H₄³⁺ as an irregular planar cluster, lowest π state: a lower bound from the local energy, built term by term

An electron moves around these fixed nuclei, with positions (x, y, z) in bohr:
  1: charge 1 at (−0.3, 2.3, 0)
  2: charge 1 at (0.6, −3.7, 0)
  3: charge 1 at (4.9, 1, 0)
  4: charge 1 at (−5.2, 0.4, 0)
E is the lowest level that is odd in z. In atomic units, without the constant repulsion between the nuclei, H = −∇²/2 + V, where V is the sum over the nuclei of −(charge)/(distance from the nucleus). The lowest such state is χ = z times a positive function, as it has no nodes beyond those that its symmetry forces. Since ∇²χ = 0, ∇²(χf) = χΔf, where Δf = ∇²f + 2∇χ·∇f/χ.
A variational calculation with many Gaussians gives E ≈ −0.6348 (computed). The task is to prove a lower bound without a basis set.

Terms that are alike share a coefficient, and are written as sums:
  Σ is over all the nuclei
  Σ_A is over nucleus 1
  Σ_B is over nucleus 2
  Σ_C is over nucleus 3
  Σ_D is over nucleus 4
  Σ_L is over the pair (1, 3), 5.4 apart
  Σ_M is over the pair (1, 2), 6.1 apart
  Σ_N is over the pair (2, 3), 6.4 apart
  Σ_T is over the triple (1, 2, 3)
  Σ_U is over the triple (1, 2, 4)
Inside a sum, a, b and d are the electron's distances from the first, second and third nucleus. So |∇a| = 1 and Δa = 4/a, and c = ∇a·∇b is the cosine of the angle between the directions to the two nuclei. Also r² = x² + y² + z².

The local energy of φ = χ exp(−S) is
  W = Hφ/φ = V + ΔS/2 − |∇S|²/2.
For any state ψ of this symmetry, integration by parts gives ⟨ψ|H − W|ψ⟩ = ∫|∇ψ − ψ∇φ/φ|²/2 ≥ 0, so E ≥ inf W (Barta's inequality). Here S must be finite inside the region. It may have cusps, but no kink across a surface, which would add a delta function to W. W is concave in the coefficients of S, so optimizing them is a convex problem with one constraint for each configuration, and only a few constraints are active. Adding a multiple of f to S changes W at the rate Δf/2 − ∇S·∇f. It can raise the best bound by at most its coefficient times the sum of these rates, weighted by the active constraints' Lagrange multipliers. Limits are for ε → 0⁺. Where W diverges, the constraint is that its leading coefficient is not negative, and the rates are those of that coefficient. The rates use the printed coefficients. Multipliers and optimized values are only computed. The multipliers add up to 1, apart from those where W diverges, and negligible ones are left out. “Proved” means that W ≥ the bound was verified for all configurations by interval arithmetic on boxes, with 1/r as a coordinate far away, and with each pole bounded through its coefficient. Proved bounds are rounded down, and the gaps and their percentages come from the bounds and E as printed.

Start with S = α Σ_A(a) + β Σ_B(a) + γ Σ_C(a) + δ Σ_D(a), a product of orbitals on all the nuclei. W's poles at the nuclei must not be negative, so α ≥ 1/2, β ≥ 1/2, γ ≥ 1/2 and δ ≥ 1/2. But far away all the ∇a are parallel, so |∇S|² tends to at least 4, and the best bound is only −2. S needs each cusp only near its own nucleus.

Each new term comes from a scan of simple ones, with additive constants sized from the variational calculation. Every candidate in turn is added, with all the coefficients roughly optimized, and one is picked by how close its bound comes to the computed E, with a penalty for a long formula. The other candidates shown are sampled afterwards, favouring those that gain, but leaving out any that beat it or nearly tie. Pairs of the candidates shown are tried too, though some may be skipped. A pair is kept only if it looks clearly better than those tried that include the term picked and have no tiny coefficient. The search also tries dropping a term that it added earlier, or changing any additive constant in it. These tries are reported only when they are adopted.

Round 1. About 340 candidates are tried for a term ηf, including these:
  f = ln(Σ(exp(−0.4a))), for which, with m for the sum, ∇m = Σ((−0.4 exp(−0.4a))∇a), Δm = Σ((0.16 − 1.6/a) exp(−0.4a)) and Δf = Δm/m − |∇m|²/m².
  f = Σ_B(ln(30 + a²)), Δf = Σ_B(10/(30 + a²) − 4a²/(30 + a²)²).
  f = Σ_L(ln(10 + ab)), Δf = Σ_L(4a/(b(10 + ab)) + 4b/(a(10 + ab)) + 2c/(10 + ab) − a²/(10 + ab)² − b²/(10 + ab)² − 2abc/(10 + ab)²).
  f = Σ_L(ln(30 + (a − b)²)), Δf = Σ_L(8(a − b)/(a(30 + (a − b)²)) − 8(a − b)/(b(30 + (a − b)²)) + 4(1 − c)/(30 + (a − b)²) + 8(a − b)²(c − 1)/(30 + (a − b)²)²).
  f = Σ_U(abd/(a + b + d)²).
  f = xy/√(3 + r²), Δf = 3r²xy/((3 + r²)²√(3 + r²)) − 9xy/((3 + r²)√(3 + r²)).
  f = Σ_D(1/(3 + a²)), Δf = Σ_D(8a²/(3 + a²)³ − 10/(3 + a²)²).
With all the coefficients optimized again:
  f | best η | bound
  ln(Σ(exp(−0.4a))) | −1.3 | −0.653
  Σ_B(ln(30 + a²)) | no gain (meaning under about 1% of what is left to gain)
  Σ_L(ln(10 + ab)) | 2.3 | −1.210
  Σ_L(ln(30 + (a − b)²)) | −1.7 | −1.169
  Σ_U(abd/(a + b + d)²) | 3.4 | −0.784
  xy/√(3 + r²) | no gain
  Σ_D(1/(3 + a²)) | no gain
Keep ln(Σ(exp(−0.4a))), so that S = α Σ_A(a) + β Σ_B(a) + γ Σ_C(a) + δ Σ_D(a) + η ln(Σ(exp(−0.4a))).
With η = −1.32, δ = 0.07, γ = 0.08, β = 0.09 and α = 0.159, E ≥ −0.6543 is proved, which leaves a gap of 0.020 to the computed E.
At the optimum, the active constraints are:
  (1) (−0.2, 0.6, 2.9), 3.4 from nucleus 1: multiplier 0.785
  (2) (−1.1, 4.3, 0), 2.2 from nucleus 1: multiplier 0.12
  (3) (0.8, −5, 0), 1.3 from nucleus 2: multiplier 0.05
  (4) (5.9, 1.1, 0), 1.0 from nucleus 3: multiplier 0.04
  (5) (−6.1, 0.4, 0), 0.90 from nucleus 4: multiplier 0.005

Round 2. About 310 candidates are tried for a term ζf, including these:
  f = ln(2 Σ_A(exp(−0.5a)) + Σ_B(exp(−0.5a)) + Σ_C(exp(−0.5a)) + Σ_D(exp(−0.5a))).
  f = √(30 + r²), Δf = 5/√(30 + r²) − r²/((30 + r²)√(30 + r²)).
  f = ln(0.5 Σ_A(exp(−0.5a)) + Σ_B(exp(−0.5a)) + Σ_C(exp(−0.5a)) + Σ_D(exp(−0.5a))).
  f = Σ_B(ln(10 + a)), Δf = Σ_B(4/(a(10 + a)) − 1/(10 + a)²).
  f = Σ_N(ab/(a + b)), Δf = Σ_N(4a/(b(a + b)) + 4b/(a(a + b)) + 2c/(a + b) − 2a(3 + c)/(a + b)² − 2b(3 + c)/(a + b)² + 4ab(1 + c)/(a + b)³).
With all the coefficients optimized again:
  f | rates at (1), (2), (3), (4), (5) | weighted sum | best ζ | bound
  ln(2 Σ_A(exp(−0.5a)) + Σ_B(exp(−0.5a)) + Σ_C(exp(−0.5a)) + Σ_D(exp(−0.5a))) | 0.025, −0.032, −0.23, −0.41, −0.51 | −0.015 | −0.40 | −0.6516
  √(30 + r²) | 0.099, −0.18, −0.29, −0.38, −0.40 | 0.024 | 0.32 | −0.6480
  ln(0.5 Σ_A(exp(−0.5a)) + Σ_B(exp(−0.5a)) + Σ_C(exp(−0.5a)) + Σ_D(exp(−0.5a))) | 0.051, 0.029, −0.27, −0.48, −0.60 | 0.0078 | 0.75 | −0.6483
  Σ_B(ln(10 + a)) | 0.00243, −0.0320, 0.0534, −0.0277, −0.0300 | −0.00052 | no gain
  Σ_N(ab/(a + b)) | −0.0075, −0.21, 0.39, 0.76, −0.30 | 0.017 | no gain
Keep √(30 + r²), so that S = α Σ_A(a) + β Σ_B(a) + γ Σ_C(a) + δ Σ_D(a) + η ln(Σ(exp(−0.4a))) + ζ√(30 + r²).
With ζ = 0.3, η = −1.6, δ = 0, γ = 0.005, β = −0.007 and α = 0.057, E ≥ −0.6482 is proved, which leaves a gap of 0.013.
At the optimum, the active constraints are:
  (1) (0.03, 0.01, 2.75), 3.6 from nucleus 1: multiplier 0.41
  (2) (−2.07, 3.85, 0), 2.4 from nucleus 1: multiplier 0.31
  (3) (3.8, −2.9, 0), 3.3 from nucleus 2: multiplier 0.25
  (4) (1.3, −0.3, 0.2), 3.1 from nucleus 1: multiplier 0.03

Round 3. About 300 candidates are tried for a term κf, including these:
  f = Σ_T(ln(a + b + d)).
  f = ln(0.5 Σ_A(exp(−a)) + Σ_B(exp(−a)) + Σ_C(exp(−a)) + Σ_D(exp(−a))).
  f = Σ_L((a − b)³), Δf = Σ_L(−12a²/b + 48a + 12b²/a − 48b − 12ac + 12bc).
  f = Σ_N((a − b)²/(a + b)²), Δf = Σ_N(8(a − b)/(a(a + b)²) − 8(a − b)/(b(a + b)²) + 4(1 − c)/(a + b)² − 8(a − b)²/(a(a + b)³) − 8(a − b)²/(b(a + b)³) + 12(1 + c)(a − b)²/(a + b)⁴).
  f = Σ_M((a − b)²), Δf = Σ_M(20 − 8a/b − 8b/a − 4c).
  f = ln(0.7 Σ_A(exp(−0.6a)) + Σ_B(exp(−0.6a)) + Σ_C(exp(−0.6a)) + Σ_D(exp(−0.6a))).
With all the coefficients optimized again:
  f | rates at (1), (2), (3), (4) | weighted sum | best κ | bound
  Σ_T(ln(a + b + d)) | 0.0093, −0.049, 0.0018, 0.17 | −0.0058 | −0.069 | −0.6477
  ln(0.5 Σ_A(exp(−a)) + Σ_B(exp(−a)) + Σ_C(exp(−a)) + Σ_D(exp(−a))) | 0.19, −0.010, 0.099, −0.084 | 0.097 | 0.064 | −0.6444
  Σ_L((a − b)³) | −7.5, 36, −4.8, −5.9 | 6.7 | 0.00018 | −0.6472
  Σ_N((a − b)²/(a + b)²) | 0.012, 0.0023, 0.056, 0.055 | 0.021 | 0.033 | −0.6475
  Σ_M((a − b)²) | 2.4, −6.7, −2.3, 3.6 | −1.6 | −0.0018 | −0.6454
  ln(0.7 Σ_A(exp(−0.6a)) + Σ_B(exp(−0.6a)) + Σ_C(exp(−0.6a)) + Σ_D(exp(−0.6a))) | 0.055, −0.0050, 0.0049, −0.16 | 0.017 | 0.45 | −0.6424
Keep ln(0.7 Σ_A(exp(−0.6a)) + Σ_B(exp(−0.6a)) + Σ_C(exp(−0.6a)) + Σ_D(exp(−0.6a))), so that S = α Σ_A(a) + β Σ_B(a) + γ Σ_C(a) + δ Σ_D(a) + η ln(Σ(exp(−0.4a))) + ζ√(30 + r²) + κ ln(0.7 Σ_A(exp(−0.6a)) + Σ_B(exp(−0.6a)) + Σ_C(exp(−0.6a)) + Σ_D(exp(−0.6a))).
With κ = 0.45, ζ = 0.38, η = −2.52, δ = −0.057, γ = −0.045, β = −0.0424 and α = 0.025, E ≥ −0.6427 is proved, which leaves a gap of 0.0079.
At the optimum, the active constraints are:
  (1) (−1.6, 4.6, 0), 2.6 from nucleus 1: multiplier 0.394
  (2) (0.7, −1.8, 2.8), 3.4 from nucleus 2: multiplier 0.36
  (3) (2.2, −0.5, 0), 3.1 from nucleus 3: multiplier 0.14
  (4) (1.7, −1.6, 1.8), 3.0 from nucleus 2: multiplier 0.06
  (5) (−2.2, −0.4, 0), 3.1 from nucleus 4: multiplier 0.04
  (6) (3, −3.4, 0), 2.4 from nucleus 2: multiplier 0.006

Round 4. About 290 candidates are tried for a term νf, including these:
  f = y²/(30 + r²)², Δf = 2/(30 + r²)² − 36y²/(30 + r²)³ + 24r²y²/(30 + r²)⁴.
  f = y²/(3 + r²)², Δf = 2/(3 + r²)² − 36y²/(3 + r²)³ + 24r²y²/(3 + r²)⁴.
  f = Σ_M(a/(a + b)), Δf = Σ_M(4/(a(a + b)) − 2(3 + c)/(a + b)² − 4a/(b(a + b)²) + 4a(1 + c)/(a + b)³).
  f = ln(Σ_A(exp(−0.6a)) + 2 Σ_B(exp(−0.6a)) + Σ_C(exp(−0.6a)) + Σ_D(exp(−0.6a))).
  f = Σ_C(a²/(3 + a)), Δf = Σ_C(10/(3 + a) − 8a/(3 + a)² + 2a²/(3 + a)³).
  f = Σ_A(a²/(3 + a)), Δf = Σ_A(10/(3 + a) − 8a/(3 + a)² + 2a²/(3 + a)³).
  f = Σ_A(a²/(10 + a)), Δf = Σ_A(10/(10 + a) − 8a/(10 + a)² + 2a²/(10 + a)³).
With all the coefficients optimized again:
  f | rates at (1), (2), (3), (4), (5), (6) | weighted sum | best ν | bound
  y²/(30 + r²)² | −0.0016, −0.00014, 0.00060, −0.00015, 0.00062, −0.00077 | −0.00059 | −6.7 | −0.6397
  y²/(3 + r²)² | 0.00096, 0.00078, 0.0088, −0.0027, 0.010, 0.00052 | 0.0021 | no gain
  Σ_M(a/(a + b)) | 0.00092, −0.018, −0.024, −0.033, −0.0070, −0.030 | −0.012 | −0.18 | −0.6412
  ln(Σ_A(exp(−0.6a)) + 2 Σ_B(exp(−0.6a)) + Σ_C(exp(−0.6a)) + Σ_D(exp(−0.6a))) | 0.076, −0.024, −0.17, −0.13, −0.14, −0.14 | −0.017 | −0.20 | −0.6402
  Σ_C(a²/(3 + a)) | −0.31, 0.027, 0.61, 0.29, 0.024, 0.26 | −0.0071 | no gain
  Σ_A(a²/(3 + a)) | 0.021, −0.061, 0.25, 0.054, 0.27, −0.24 | 0.034 | 0.071 | −0.6407
  Σ_A(a²/(10 + a)) | 0.034, −0.021, 0.17, 0.053, 0.17, −0.15 | 0.039 | 0.086 | −0.6407
Keep y²/(30 + r²)², so that S = α Σ_A(a) + β Σ_B(a) + γ Σ_C(a) + δ Σ_D(a) + η ln(Σ(exp(−0.4a))) + ζ√(30 + r²) + κ ln(0.7 Σ_A(exp(−0.6a)) + Σ_B(exp(−0.6a)) + Σ_C(exp(−0.6a)) + Σ_D(exp(−0.6a))) + νy²/(30 + r²)².
With ν = −7, κ = 0.57, ζ = 0.42, η = −2.7, δ = −0.05, γ = −0.039, β = −0.047 and α = −0.006, E ≥ −0.6399 is proved, which leaves a gap of 0.0051.
At the optimum, the active constraints with the largest multipliers are:
  (1) (−0.8, 1.9, 3.3), 3.4 from nucleus 1: multiplier 0.29
  (2) (−1.2, 1.4, 1.6), 2.0 from nucleus 1: multiplier 0.22
  (3) (3, −4.5, 0), 2.5 from nucleus 2: multiplier 0.15
  (4) (0.6, −2.6, 4), 4.1 from nucleus 2: multiplier 0.14

Round 5. About 290 candidates are tried for a term τf, including these:
  f = (x³ − 3xy²)/(10 + r²)², Δf = −44x³/(10 + r²)³ + 132xy²/(10 + r²)³ + 24r²x³/(10 + r²)⁴ − 72r²xy²/(10 + r²)⁴.
  f = Σ_L(ln(30 + (a − b)²)).
  f = xy/(10 + r²), Δf = 8r²xy/(10 + r²)³ − 18xy/(10 + r²)².
  f = xy/(3 + r²), Δf = 8r²xy/(3 + r²)³ − 18xy/(3 + r²)².
  f = Σ_M((a − b)²).
With all the coefficients optimized again:
  f | best τ | bound
  (x³ − 3xy²)/(10 + r²)² | −0.018 | −0.6396
  Σ_L(ln(30 + (a − b)²)) | −0.040 | −0.6392
  xy/(10 + r²) | 0.051 | −0.6386
  xy/(3 + r²) | 0.021 | −0.6390
  Σ_M((a − b)²) | −0.0013 | −0.6389
Keep xy/(10 + r²), so that S = α Σ_A(a) + β Σ_B(a) + γ Σ_C(a) + δ Σ_D(a) + η ln(Σ(exp(−0.4a))) + ζ√(30 + r²) + κ ln(0.7 Σ_A(exp(−0.6a)) + Σ_B(exp(−0.6a)) + Σ_C(exp(−0.6a)) + Σ_D(exp(−0.6a))) + νy²/(30 + r²)² + τxy/(10 + r²).
With τ = 0.05, ν = −7, κ = 0.52, ζ = 0.4, η = −2.56, δ = −0.036, γ = −0.026, β = −0.04 and α = 0.0026, E ≥ −0.6389 is proved, which leaves a gap of 0.0041.

So far, S = 0.0026 Σ_A(a) − 0.04 Σ_B(a) − 0.026 Σ_C(a) − 0.036 Σ_D(a) − 2.56 ln(Σ(exp(−0.4a))) + 0.4√(30 + r²) + 0.52 ln(0.7 Σ_A(exp(−0.6a)) + Σ_B(exp(−0.6a)) + Σ_C(exp(−0.6a)) + Σ_D(exp(−0.6a))) − 7y²/(30 + r²)² + 0.05xy/(10 + r²)
gives E ≥ −0.6389. The gap is 0.65% of the binding energy, −E.

The search went further. Those steps are left out, as each gained little or was not proved, but they did lead to a better bound. The best one proved is E ≥ −0.6383, which leaves a gap of 0.0035, and comes from
  S = −0.0086 Σ_A(a) − 0.0563 Σ_B(a) − 0.0484 Σ_C(a) − 0.06 Σ_D(a) − 2.58 ln(Σ(exp(−0.4a))) + 0.46√(30 + r²) + 0.5 ln(0.7 Σ_A(exp(−0.6a)) + Σ_B(exp(−0.6a)) + Σ_C(exp(−0.6a)) + Σ_D(exp(−0.6a))) − 6y²/(30 + r²)² + 0.04xy/(10 + r²) − 0.4x²/(10 + r²)².